The hyperfine ground state of a trapped electron with 86 nuclei

A spin 1/2, S₁, has H = Σ A S₁·I (model values, MHz) with 6 × ³⁵Cl (I = 3/2, A = 60), 8 × ²³Na (I = 3/2, A = 24), 12 × ³⁵Cl (I = 3/2, A = 15), 12 × ²³Na (I = 3/2, A = 10), 24 × ³⁹K (I = 3/2, A = 2) and 24 × ¹⁹F (I = 1/2, A = 1). Bound the lowest energy E₀.

Bounds are rounded outwards (lower ones down, upper ones up), term by term in the sums for δ. Errors come from the printed bounds.

E₀ is at least the sum of the minima of H's parts, and for spins a ≤ b a dot product lies between −a(b+1) and ab. Nucleus by nucleus, E₀ ≥ −6×60×(1/2)×(3/2 + 1) − 8×24×(1/2)×(3/2 + 1) − 12×15×(1/2)×(3/2 + 1) − 12×10×(1/2)×(3/2 + 1) − 24×2×(1/2)×(3/2 + 1) − 24×1×(1/2)×(1/2 + 1) = −1143.

Call the groups' total spins S₂ to S₇. A star of bonds has no sign problem, so by Perron–Frobenius the ground state has each at its largest size, K = 6×3/2 = 9 for S₂, 8×3/2 = 12 for S₃, 12×3/2 = 18 for S₄, 12×3/2 = 18 for S₅, 24×3/2 = 36 for S₆ and 24×1/2 = 12 for S₇. Lieb–Mattis gives its total spin, S = |9 + 12 + 18 + 18 + 36 + 12 − 1/2| = 209/2. The collinear state gives E₀ ≤ −(1/2)×(60×9 + 24×12 + 15×18 + 10×18 + 2×36 + 1×12) = −681, and group by group E₀ ≥ −60×(1/2)×(9 + 1) − 24×(1/2)×(12 + 1) − 15×(1/2)×(18 + 1) − 10×(1/2)×(18 + 1) − 2×(1/2)×(36 + 1) − 1×(1/2)×(12 + 1) = −737.

Slice the couplings into nested layers, each with one coupling to a sum of spins S(…):
  36 S₁·S₂ ≥ −36×(1/2)×(9 + 1) = −180
  9 S₁·S(2,3) ≥ −9×(1/2)×(21 + 1) = −99
  5 S₁·S(2,3,4) ≥ −5×(1/2)×(39 + 1) = −100
  8 S₁·S(2,3,4,5) ≥ −8×(1/2)×(57 + 1) = −232
  S₁·S(2…6) ≥ −1×(1/2)×(93 + 1) = −47
  S₁·S(2…7) ≥ −1×(1/2)×(105 + 1) = −53
So E₀ ≥ −711.

For spin 1/2 and A > 0 the ground state has every group up and the central spin down, mixed with single flip-flops. Its energy is −ΣAK/2 − δ, where the secular equation reads δ = Σ A²K/(2ΣAK + 2δ − A). Here 2ΣAK = 2724 and A²K = 60²×9 = 32400, 24²×12 = 6912, 15²×18 = 4050, 10²×18 = 1800, 2²×36 = 144, 1²×12 = 12. The right side falls with δ, so upper and lower bounds alternate, starting from half the largest A:
  δ ≤ 30 gives δ ≥ 32400/2724 + 6912/2760 + 4050/2769 + 1800/2774 + 144/2782 + 12/2783 ≥ 11.89 + 2.5 + 1.46 + 0.64 + 0.05 + 0.004 = 16.544
  δ ≥ 16.544 gives δ ≤ 32400/2697.088 + 6912/2733.088 + 4050/2742.088 + 1800/2747.088 + 144/2755.088 + 12/2756.088 ≤ 12.02 + 2.53 + 1.48 + 0.66 + 0.06 + 0.005 = 16.755
  δ ≤ 16.755 gives δ ≥ 32400/2697.51 + 6912/2733.51 + 4050/2742.51 + 1800/2747.51 + 144/2755.51 + 12/2756.51 ≥ 12.011 + 2.528 + 1.476 + 0.655 + 0.052 + 0.004 = 16.726
  δ ≥ 16.726 gives δ ≤ 32400/2697.452 + 6912/2733.452 + 4050/2742.452 + 1800/2747.452 + 144/2755.452 + 12/2756.452 ≤ 12.012 + 2.529 + 1.477 + 0.656 + 0.053 + 0.005 = 16.732
So E₀ ≥ −(2724/4 + 16.732) = −697.732, and E₀ ≤ −697.726.

From above, couple spins of sizes a and b to c (a ⊗ b → c), step by step. In a coupled state Sᵢ acts as gᵢS(X) (projection theorem), with g = 1 at first. Joining X to Y adds the energy G times the product S(X)·S(Y), where G = Σ A gᵢgⱼ over the bonds between them:
  Align S(2,3,4) to 39: g = 3/13 for spin 9, 4/13 for spin 12 and 6/13 for spin 18.
  Align S(5,6,7) to 66: g = 2/11 for spin 12, 3/11 for spin 18 and 6/11 for spin 36.
  S₁ with S(2,3,4), 1/2 ⊗ 39 → 77/2: product (1520.75 − 0.75 − 1560)/2 = −20, G = 60×(3/13) + 24×(4/13) + 15×(6/13) = 366/13, energy −7320/13; g scales by (0.75 − 20)/1520.75 = −1/79 and 80/79.
  S(1,2,3,4) with S(5,6,7), 77/2 ⊗ 66 → 209/2: product (11024.75 − 1520.75 − 4422)/2 = 2541, G = 10×(−1/79)×(3/11) + 2×(−1/79)×(6/11) + 1×(−1/79)×(2/11) = −4/79, energy −10164/79.
So E₀ ≤ −7320/13 − 10164/79 < −691.73, with S = 209/2.

Diagonalizing 7 states certifies −697.7286 ≤ E₀ ≤ −697.7285 MHz. Measured from the upper end, and relative to the 16.7285 that it gains below the collinear state, the errors are 2662% for nuclei, 235% for groups, 79% for layers, 0.021% for δ's lower bound on E₀ and 36% for the coupled state. At total Sᶻ = 209/2, ⟨Sᶻ⟩ ≈ −0.488 for S₁, 8.991 for S₂, 11.998 for S₃, 17.999 for S₄, 18.000 for S₅, 36.000 for S₆ and 12.000 for S₇.